Exactly solvable pieces for the spin-5/2 Heisenberg model on the anisotropic triangular lattice, J = (1, 1/2)

Spins 5/2 sit on the infinite anisotropic triangular lattice. Its 2D cell has one site (A), and A(0,1) is A shifted by (0,1) cells. Each cell's three bonds form two symmetry classes:
class 1, J₁ = 1: A–A(0,1), A–A(1,−1) (making a connected net)
class 2, J₂ = 1/2: A–A(1,0) (making chains)
H = Σ J Sᵢ·Sⱼ counts each bond once, with ħ = 1. Bound the ground-state energy per site, e.

Decimal bounds are rounded outwards (lower ones down, upper ones up). Gaps and percentages come from the printed numbers.

Let cₖ be the mean of ⟨S·S⟩ over class k. The classes have 2 and 1 bonds per site, so e = 2c₁ + (1/2)c₂. An operator inequality on a small piece, averaged over its symmetry copies, constrains c₁ and c₂ in any state. Minimizing e under such constraints gives a lower bound. A piece's sites are numbered as listed, and a sum of spins shares its letter with its quantum number.

Single bonds allow −35/4 ≤ c₁, c₂ ≤ 25/4, so e ≥ −175/8, with the optimum c = (−35/4, −35/4).

Stars.
(a) On the four-arm star {A, A(0,1), A(0,−1), A(1,−1), A(−1,1)}, K = S₂+S₃+S₄+S₅ and T = S₁+K give S₁·K = (1/2)T(T+1) − (1/2)K(K+1) − 35/8, with minimum −55/2 at (K, T) = (10, 15/2) (next −25 at (9, 13/2), then −45/2 at (8, 11/2)). Its four bonds of class 1 give 4c₁ ≥ −55/2, which the last optimum's −35 violates.
(b) On the six-arm star {A, A(1,0), A(−1,0), A(0,1), A(0,−1), A(1,−1), A(−1,1)}, K = S₂+…+S₇ and T = S₁+K give S₁·K = (1/2)T(T+1) − (1/2)K(K+1) − 35/8, with minimum −40 at (K, T) = (15, 25/2) (next −75/2 at (14, 23/2), then −35 at (13, 21/2)). Its bonds 1–4, 1–5, 1–6, 1–7 (class 1) and 1–2, 1–3 (class 2) give 4c₁ + 2c₂ ≥ −40, which the last optimum's −105/2 violates.
By (a) and (b), e = (1/4)(4c₁) + (1/4)(4c₁ + 2c₂) ≥ −55/8 − 10 = −135/8, now at c = (−55/8, −25/4).

Simplices.
(c) On the triangle {A, A(1,0), A(0,1)}, T = S₁+S₂+S₃ gives S₁·S₂ + S₁·S₃ + S₂·S₃ = (1/2)T(T+1) − 105/8, with minimum −51/4 at T = 1/2 (next −45/4 at 3/2, then −35/4 at 5/2). Its bonds 1–3, 2–3 (class 1) and 1–2 (class 2) give 2c₁ + c₂ ≥ −51/4, which the last optimum's −20 violates.
By (a) and (c), e = (1/4)(4c₁) + (1/2)(2c₁ + c₂) ≥ −55/8 − 51/8 = −53/4, now at c = (−55/8, 1).

Complete multipartite pieces.
(d) On the square {A, A(1,0), A(0,1), A(1,−1)} (opposite corners first), K = S₁+S₂, L = S₃+S₄ and T = K+L give K·L = (1/2)T(T+1) − (1/2)L(L+1) − (1/2)K(K+1), with minimum −30 at (K, L, T) = (5, 5, 0) (next −29 at (5, 5, 1)). Its four bonds of class 1 give 4c₁ ≥ −30, which the last optimum's −55/2 satisfies.
They gain nothing, as c = (−55/8, 1) still satisfies both inequalities kept for these pieces. The other is 2c₁ + 2c₂ ≥ −30, from equal weights on the square {A, A(0,1), A(1,0), A(−1,1)} (opposite corners first).

Pieces with weighted inner bonds.
(e) On the bow tie {A, A(0,1), A(−1,1), A(0,−1), A(1,−1)}, K = S₂+S₃, L = S₄+S₅, M = K+L and T = S₁+M give 2S₁·M + S₄·S₅ + S₂·S₃ = T(T+1) − M(M+1) + (1/2)L(L+1) + (1/2)K(K+1) − 105/4, with minimum −85/2 at (K, L, M, T) = (4, 4, 8, 11/2), (4, 5, 9, 13/2) and (5, 5, 10, 15/2) (next −83/2 at (3, 4, 7, 9/2) and (3, 5, 8, 11/2)), up to swapping like groups of sites. Its bonds 1–2, 1–3, 1–4, 1–5 (class 1) and 2–3, 4–5 (class 2), counted with their weights, give 8c₁ + 2c₂ ≥ −85/2, which the last optimum's −53 violates.
By (e), e = (1/4)(8c₁ + 2c₂) ≥ −85/8, now at c = (−45/8, 5/4).

Trial states give upper bounds.
Put A up, reversing with each step along the second axis. Then 2 of 2 and 0 of 1 bonds are antiparallel, so c = (−25/4, 25/4) and e ≤ −75/8 = −9.375.
On each antiparallel bond, with i up and j down, now apply exp(−2iθ SˣᵢSʸⱼ), and write s = sin θ, u = cos θ. These gates commute, and a partner of spin S shortens a site's mean spin by u^(2S). Summing 2S over a site's partners gives m = 20. With g = uᵐ⁻¹, a gated bond's ⟨S·S⟩ is multiplied by gᵢgⱼ + s(gᵢ + gⱼ), and any other's by u^(2S) for each partner that its ends don't share:
  c₁ = −(25/4)u³⁸ − (25/2)su¹⁹
  c₂ = (25/4)u²⁰
At s = 0.06, c ≈ (−6.5608, 6.0286) and e ≤ −10.1073.

Each row keeps the pieces above it, except in the last column. Gaps run from the exact fractions above to the −10.1073 of the gated state, relative to its magnitude.
pieces added | inequalities kept for these pieces (the strongest for each left side) | e ≥ | gap | e ≥ from these and single bonds
single bonds | 4 | −21.8750 | 116% | −21.8750
stars | 6 | −16.8750 | 67% | −16.8750
simplices | 1 | −13.2500 | 31% | −15.1250
complete multipartite pieces | 2 | −13.2500 | 31% | −18.7500
pieces with weighted inner bonds | 189 | −10.6250 | 5.1% | −10.6250
The last column also rests on:
  for simplices, e = c₁ + (1/2)(2c₁ + c₂) ≥ −35/4 − 51/8 = −121/8
  for complete multipartite pieces, e = (3/8)(4c₁) + (1/4)(2c₁ + 2c₂) ≥ −45/4 − 15/2 = −75/4
Of the inequalities kept in all rows together, 192 aren't printed above, as no bound in the table needs them.

So −10.6250 ≤ e ≤ −10.1073. With e ≤ −10.1073, single bonds and the lettered inequalities force −6.875 ≤ c₁ ≤ −3.732; c₂ ≥ −5.286.

Varying J₂ alone also uses:
  32c₁ + 10c₂ ≥ −335/2, from weights 8 (1–2, 1–3, 1–4, 1–5) and 5 (2–3, 4–5) on the bow tie {A, A(0,1), A(−1,1), A(0,−1), A(1,−1)}
  16c₁ + 18c₂ ≥ −315/2, from weights 5 (4–5, 6–7) and 4 (1–2, 1–3, 1–4, 1–5, 1–6, 1–7) on the 7-site piece {A, A(1,0), A(−1,0), A(0,1), A(−1,1), A(0,−1), A(1,−1)}
  34c₁ + 17c₂ ≥ −765/4, from weights 6 (1–2, 1–3, 1–4, 1–5, 1–6, 1–7) and 5 (2–3, 4–5, 6–7) on the three-triangle windmill {A, A(1,0), A(0,1), A(−1,0), A(−1,1), A(0,−1), A(1,−1)}
  42c₁ + 26c₂ ≥ −265, from weights 10 (6–7), 8 (1–2, 1–3, 1–4, 1–5, 1–6, 1–7) and 5 (2–3, 4–5) on the three-triangle windmill {A, A(1,0), A(0,1), A(−1,0), A(−1,1), A(0,−1), A(1,−1)}
The bound is then a broken line:
J₂ | optimal c | e ≥
0 to 1/2 | (−55/8, 25/4) | −55/4 + (25/4)J₂
1/2 to 5/8 | (−45/8, 5/4) | −45/4 + (5/4)J₂
5/8 to 1 | (−55/12, −25/12) | −55/6 − (25/12)J₂
1 to 26/21 | (−11/4, −23/4) | −11/2 − (23/4)J₂
26/21 to 2 | (−135/68, −475/68) | −135/34 − (475/68)J₂